Delsarte–Yudin and Cohn–Woo three-point bounds for 21 axes on ℝP⁸ with the frame potential (1 − r²)⁴

N = 21 undirected axes in ℝ⁹ act as classical particles. Two at an angle θ have the distance r = sin θ. The energy E sums (1 − r²)⁴ over all 210 pairs, and E₀ is its minimum.

Bounds are rounded outwards (lower ones down, upper ones up). The percentages that pairs and triples leave or close come from the printed bounds.

With t = cos²θ, a pair has f(t) = t⁴. The zonal polynomials of ℝP⁸ are P₁ = (9t − 1)/8, P₂ = (143t² − 66t + 3)/80, P₃ = (221t³ − 195t² + 39t − 1)/64, P₄ = (969t⁴ − 1292t³ + 510t² − 60t + 1)/128, … By the addition theorem, each structure factor S_k = 1 + (2/21) Σ_pairs P_k(t) is a sum of squares. For h = Σ c_k P_k,
E = 220.5 c₀ − 10.5 h(1) + Σ_pairs (f − h) + 10.5 Σ_(k≥1) c_k S_k,
so E₀ ≥ 220.5 c₀ − 10.5 h(1) if h ≤ f and c₁, c₂, … ≥ 0.

Where should h touch f? The uniform moments are ⟨t^j⟩ = 1/9, 1/33, … If S₁ to S_m vanished, a particle's 20 partners would have Σ t^j = 21⟨t^j⟩ − 1 = 4/3, −4/11, … up to j = m. Rule m, the Gauss or Radau quadrature for these sums, puts w partners at each root t of a polynomial. As f's derivatives are nonnegative, its Hermite interpolant there is an h ≤ f. Each has c_k ≥ 0, and proves E₀ ≥ 10.5 Σ w f. The last column is the rule's own 1 + Σ w P_(m+1)(t), which no real configuration can make negative. All entries are calculated from the unrounded t and w.
m | polynomial | t (w) | f(t) | lower bound | S_(m+1)
1 | 15t − 1 | 1/15 (20) | 1.975×10⁻⁵ | 0.00414 | 0.81
At m = 2, the rule has a root outside (0, 1). Rule 1 has S₃ = 1.2, S₄ = 0.83, S₅ = 1.1, S₆ = 0.96, S₇ = 1.0, and nothing negative up to k = 12, so by duality those degrees add nothing.

The tangent at t = 0.07 is, to 7 decimals,
h = 0.000024 + 0.001372(t − 0.07)
= −0.000072 + 0.001372t
= 0.0000804 + 0.0012196 P₁.
Here f − h = (t − 0.07)² f⁽²⁾(ξ)/2 ≥ 0, h(1) = 0.0013 and E₀ ≥ 0.0040.

Rule 1 needs equiangular axes with Σ_z (x·z)(z·y) = (7/3) x·y. Among the 19 triangles on a pair, positive minus negative products of cosines would number (1/3)/√t = 1.291, so 10.1455 would be positive, which isn't an integer. About one particle, each of its partners would see others at azimuthal cosines 0.205 (×10.145), −0.348 (×8.855), so (from the unrounded values) their structure factors on S⁷ would start 0, 0, 1.02, 0.76, 1.2, 1.28.

For three distinct particles x, y, z let u = x·y, v = x·z, p = y·z − uv and q = (1 − u²)(1 − v²). The zonal polynomials of the azimuths about x become Q₀ = 1, Q₁ = p, Q₂ = (8p² − q)/7, Q₃ = (10p³ − 3pq)/7, Q₄ = (40p⁴ − 20p²q + q²)/21, Q₅ = (56p⁵ − 40p³q + 5pq²)/21, … Averaged over triples, for i, j of the parity of k, M_k[i, j] = 19⟨u^i v^j Q_k⟩ + ⟨u^(i+j) (1 − u²)^k⟩ is positive semidefinite, by the same addition theorem, and the Gram determinant requires q ≥ p². A semidefinite program adds this up to total degree D, and interval arithmetic verifies its bound.
D | moments | nearest shells t (w) with w > 0.06, uncertified | lower bound | seconds
8 | 14 | 0.07 (20) | no gain | 0.2
12 | 33 | 0.07 (20) | no gain | 0.99
16 | 63 | 0.07 (20) | no gain | 1.2
20 | 107 | 0.07 (20) | no gain | 5.1

The best of 1000 numerical descents has, numerically, 6 kinds of site (6 + 3 + 3 + 3 + 3 + 3), with t from 0.005 to 0.092. Its verified energy gives 0.00414 ≤ E₀ ≤ 0.00569. Pairs alone leave 27% of the upper bound. Triples close 0% of that at D = 8, 0% at D = 12, 0% at D = 16 and 0% at D = 20, leaving 27%.